Density-matrix bounds for HAlNH as the N–H1 bond stretches, (8e, 8o)

The model geometry is linear, with these bond lengths in Å: Al–N 1.62; N–H1 1.00; Al–H2 1.56. From there N–H1 is set to r = 1, 1.2, 1.4, 1.7, 2 and 2.5 Å, the pieces moving rigidly. At each point H is the Coulomb Hamiltonian of 8 electrons in the 8 natural orbitals of a ¹A₁ CASSCF/cc-pVDZ solution, with 7 inner orbitals (5 a₁, 1 b₁, 1 b₂) kept full. This finite model is defined by its integrals in double precision, and its lower bounds say nothing about the continuum.

Orbitals at 1 Å (C2v labels; main atomic weights):
1 (a₁): σ(N–H1); N 2p 44%, H1 1s 35%
2 (a₁): σ(Al–H2); H2 1s 52%, Al 3p 21%
3 (b₁), 4 (b₂): π(Al–N); N 2p 75%, Al 3p 24%
5 (b₁), 6 (b₂): π*(Al–N); Al 3p 58%, N 2p 24%, non-valence 18%
7 (a₁): σ*(Al–H2); Al 3s 44%, H2 1s 40%
8 (a₁): σ*(N–H1); H1 1s 58%, N 2p 22%

E(r) is H's lowest singlet eigenvalue, in millihartree (mEh) from −297.457 hartree. The correlation energy will mean its depth below the restricted Hartree–Fock solution of H that is reached from Φ, the closed-shell determinant of these orbitals with most weight in that state. How do the lower bounds hold up along this path, and do MP2 or coupled cluster fall below them?

Energy bounds are rounded outwards (lower ones down, upper ones up), and MP2, CCSD and CCSD(T) energies towards E. The bounds' gaps, and the percentages that follow, come from the printed numbers.

⟨H⟩ is linear in the one- and two-electron density matrices (the moments), so its minimum under conditions that every state obeys is a lower bound, here certified in interval arithmetic. The minimizing moments are called the optimum. With annihilators a, occupations n = a†a and their total N, ⟨B†B⟩ ≥ 0 for any linear combination B of monomials aa (D), a†a† (Q) or a†a (G). For aaa (T1) or a†aa (T2), the three-electron terms cancel in ⟨B†B + BB†⟩ ≥ 0. The moments are spin-invariant, and obey the sum rules ⟨X(N − 8)⟩ = ⟨XS_z⟩ = 0 for X = 1 or a†a.

Full CI gives the trial state Ψ (¹A₁), which is numerically exact, so the gaps below are the lower bounds' own slack.
r | natural occupations | weight of Φ | correlation energy | E ≤
1 Å | 1.98 1.97 1.95 1.95 0.05 0.05 0.03 0.02 | 0.93 | 110 | −109.699
1.2 Å | 1.97 1.96 1.95 1.95 0.05 0.05 0.04 0.03 | 0.92 | 120 | −89.254
1.4 Å | 1.97 1.95 1.95 1.94 0.06 0.05 0.05 0.03 | 0.90 | 131 | −47.867
1.7 Å | 1.97 1.94 1.94 1.86 0.14 0.06 0.06 0.03 | 0.86 | 151 | 11.359
2 Å | 1.97 1.94 1.94 1.72 0.28 0.06 0.06 0.03 | 0.79 | 178 | 51.902
2.5 Å | 1.97 1.93 1.93 1.41 0.58 0.07 0.07 0.04 | 0.65 | 231 | 82.032

Lower bounds, with each gap as a share of the correlation energy:
r | DQ | DQG | DQG+T1 | DQG+T1+T2
1 Å | −994 (804%) | −116.35 (6.0%) | −112.35 (2.4%) | −110.257 (0.51%)
1.2 Å | −1126 (864%) | −97.56 (6.9%) | −92.47 (2.7%) | −89.956 (0.59%)
1.4 Å | −1177 (862%) | −58.08 (7.8%) | −51.82 (3.0%) | −48.753 (0.68%)
1.7 Å | −1168 (781%) | −2.62 (9.3%) | 6.05 (3.5%) | 10.214 (0.76%)
2 Å | −1117 (657%) | 33.35 (10%) | 45.10 (3.8%) | 50.587 (0.74%)
2.5 Å | −1040 (486%) | 56.4 (11%) | 73.12 (3.9%) | 80.552 (0.64%)
mean seconds | 0.2 | 0.3 | 0.6 | 3.3

Next is the DQG optimum, uncertified. An eigenvalue is the least value of a condition's mean square over B with coefficients of norm 1 (– if above −10⁻⁵). At 2.5 Å another singlet is so close that the optimum may resemble a mixture of states.
r | DQG gap | largest difference from Ψ's occupations | T1 eigenvalue | T2 eigenvalue | gap closed by T1
1 Å | 6.651 | 0.0058 | −0.0070 | −0.019 | 60%
1.2 Å | 8.306 | 0.0069 | −0.0084 | −0.018 | 61%
1.4 Å | 10.213 | 0.0091 | −0.0094 | −0.018 | 61%
1.7 Å | 13.979 | 0.026 | −0.010 | −0.016 | 62%
2 Å | 18.552 | 0.062 | −0.016 | −0.020 | 63%
2.5 Å | 25.632 | 0.17 | −0.021 | −0.023 | 65%

At 1 Å, Ψ has the leading weights |22220000⟩ 0.930, |22111100⟩ 0.016, |20220020⟩ 0.012 (digits are occupations of that point's natural orbitals, in order). The DQG optimum violates T2, for example on orbitals 2 [σ(Al–H2)], 3, 4 [π(Al–N)] and 5, 6 [π*(Al–N)]. Take B₁ = a†₂↑a₆↑a₅↑ and B₂ = a†₂↑a₄↑a₃↑ (braces are anticommutators).
rounded mean of | Ψ | DQG
{B₁†, B₁} = (1−n₂↑)n₅↑n₆↑ + n₂↑(1−n₅↑)(1−n₆↑) = n₂↑ − n₂↑n₅↑ − n₂↑n₆↑ + n₅↑n₆↑ | 0.943 | 0.955
{B₂†, B₂} = (1−n₂↑)n₃↑n₄↑ + n₂↑(1−n₃↑)(1−n₄↑) | 0.017 | 0.000
{B₁†, B₂} = [(1−n₂↑) + n₂↑]a†₅↑a†₆↑a₄↑a₃↑ = a†₅↑a†₆↑a₄↑a₃↑ | −0.052 | −0.056
In the last column B₂ has a mean square of about zero, which by Cauchy–Schwarz leaves no room for such a cross term. For B = B₁ + 11B₂, ⟨B†B + BB†⟩ = 0.955 + 121×0.000 − 22×0.056 = −0.277, against 1.856 in Ψ. Alone, this 2×2 block gives E ≥ −116.33, closing 0.3% of the gap.

That optimum also violates T1, for example on orbitals 2 [σ(Al–H2)], 3, 4 [π(Al–N)] and 5, 6 [π*(Al–N)]. Take B₁ = a₄↑a₃↑a₂↑ and B₂ = a₆↑a₅↑a₂↑.
rounded mean of | Ψ | DQG
{B₁†, B₁} = n₂↑n₃↑n₄↑ + (1−n₂↑)(1−n₃↑)(1−n₄↑) = 1 − n₂↑ − n₃↑ − n₄↑ + n₂↑n₃↑ + n₂↑n₄↑ + n₃↑n₄↑ | 0.9428 | 0.9539
{B₂†, B₂} = n₂↑n₅↑n₆↑ + (1−n₂↑)(1−n₅↑)(1−n₆↑) | 0.0170 | 0.0012
{B₁†, B₂} = [n₂↑ + (1−n₂↑)]a†₃↑a†₄↑a₆↑a₅↑ = a†₃↑a†₄↑a₆↑a₅↑ | −0.0520 | −0.0562
In the last column the cross term's size exceeds the Cauchy–Schwarz limit √(0.9539×0.0012) = 0.0338. For B = B₁ + 12B₂, ⟨B†B + BB†⟩ = 0.9539 + 144×0.0012 − 24×0.0562 = −0.2221, against 2.1428 in Ψ. Alone, this 2×2 block gains next to nothing.

At 2.5 Å, where the DQG gap is largest in mEh, Ψ has the leading weights |22220000⟩ 0.648, |22202000⟩ 0.261, |21120110⟩ 0.014. The DQG optimum violates T2, for example on orbitals 4 [σ(N–H1)], 5 [σ*(N–H1)] and 8 [σ*(Al–H2)]. Take B₁ = a†₈↓a₈↑a₄↑ and B₂ = a†₈↓a₈↑a₅↑.
rounded mean of | Ψ | DQG
{B₁†, B₁} = n₄↑n₈↑(1−n₈↓) + (1−n₄↑)(1−n₈↑)n₈↓ = n₈↓ + n₄↑n₈↑ − n₄↑n₈↓ − n₈↑n₈↓ | 0.002 | 0.001
{B₂†, B₂} = n₅↑n₈↑(1−n₈↓) + (1−n₅↑)(1−n₈↑)n₈↓ | 0.002 | −0.001
{B₁†, B₂} = [n₈↑(1−n₈↓) − (1−n₈↑)n₈↓]a†₄↑a₅↑ = (n₈↑ − n₈↓)a†₄↑a₅↑ | −0.001 | 0.008
The last column's −0.001 for B₂ is already impossible, and the cross term makes it worse. For B = B₁ − B₂, ⟨B†B + BB†⟩ = 0.001 − 0.001 − 2×0.008 = −0.016, against 0.006 in Ψ. Alone, this 2×2 block gives E ≥ 57.1, closing 2.7% of the gap.

That optimum also violates T1, for example on orbitals 2 [π(Al–N)] and 6 [π*(Al–N)]. For B = a₆↑a₂↓a₂↑, {B†, B} = n₂↑n₂↓n₆↑ + (1−n₂↑)(1−n₂↓)(1−n₆↑) = 1 − n₂↑ − n₂↓ − n₆↑ + n₂↑n₂↓ + n₂↑n₆↑ + n₂↓n₆↑ has the mean 0.001 in Ψ, but −0.009 in that optimum. Alone, this inequality gives E ≥ 56.7, closing 1.2% of the gap.

MP2, CCSD (iterated from the CISD amplitudes) and CCSD(T) are floating-point values for the same H, on the restricted Hartree–Fock solution that Φ relaxes to.
r | HOMO–LUMO gap (hartree) | MP2 | CCSD | CCSD(T)
1 Å | 0.71 | −98.6 | −108.75 | −108.89
1.2 Å | 0.70 | −76.9 | −88.08 | −88.26
1.4 Å | 0.66 | −33.7 | −46.33 | −46.63
1.7 Å | 0.50 | 31.1 | 13.6 | 12.99
2 Å | 0.40 | 81.0 | 55.2 | 53.76
2.5 Å | 0.31 | 126.8 | 86.9 | 82.80
All the values shown lie above the upper bounds, and so above E.

One point's lower bound and another's upper bound enclose E(2.5 Å) − E(1 Å), which the trial energies put at 191.731.
conditions | at least | at most | width over that
DQG | 56.4 − (−109.699) = 166.099 | 82.032 − (−116.35) = 198.382 | 17%
DQG+T1 | 73.12 − (−109.699) = 182.819 | 82.032 − (−112.35) = 194.382 | 6.0%
DQG+T1+T2 | 80.552 − (−109.699) = 190.251 | 82.032 − (−110.257) = 192.289 | 1.1%
DQG proves that 1 Å is the lowest of these points in this orbital space, whereas DQ cannot rule out 1.2 Å, 1.4 Å, 1.7 Å, 2 Å or 2.5 Å.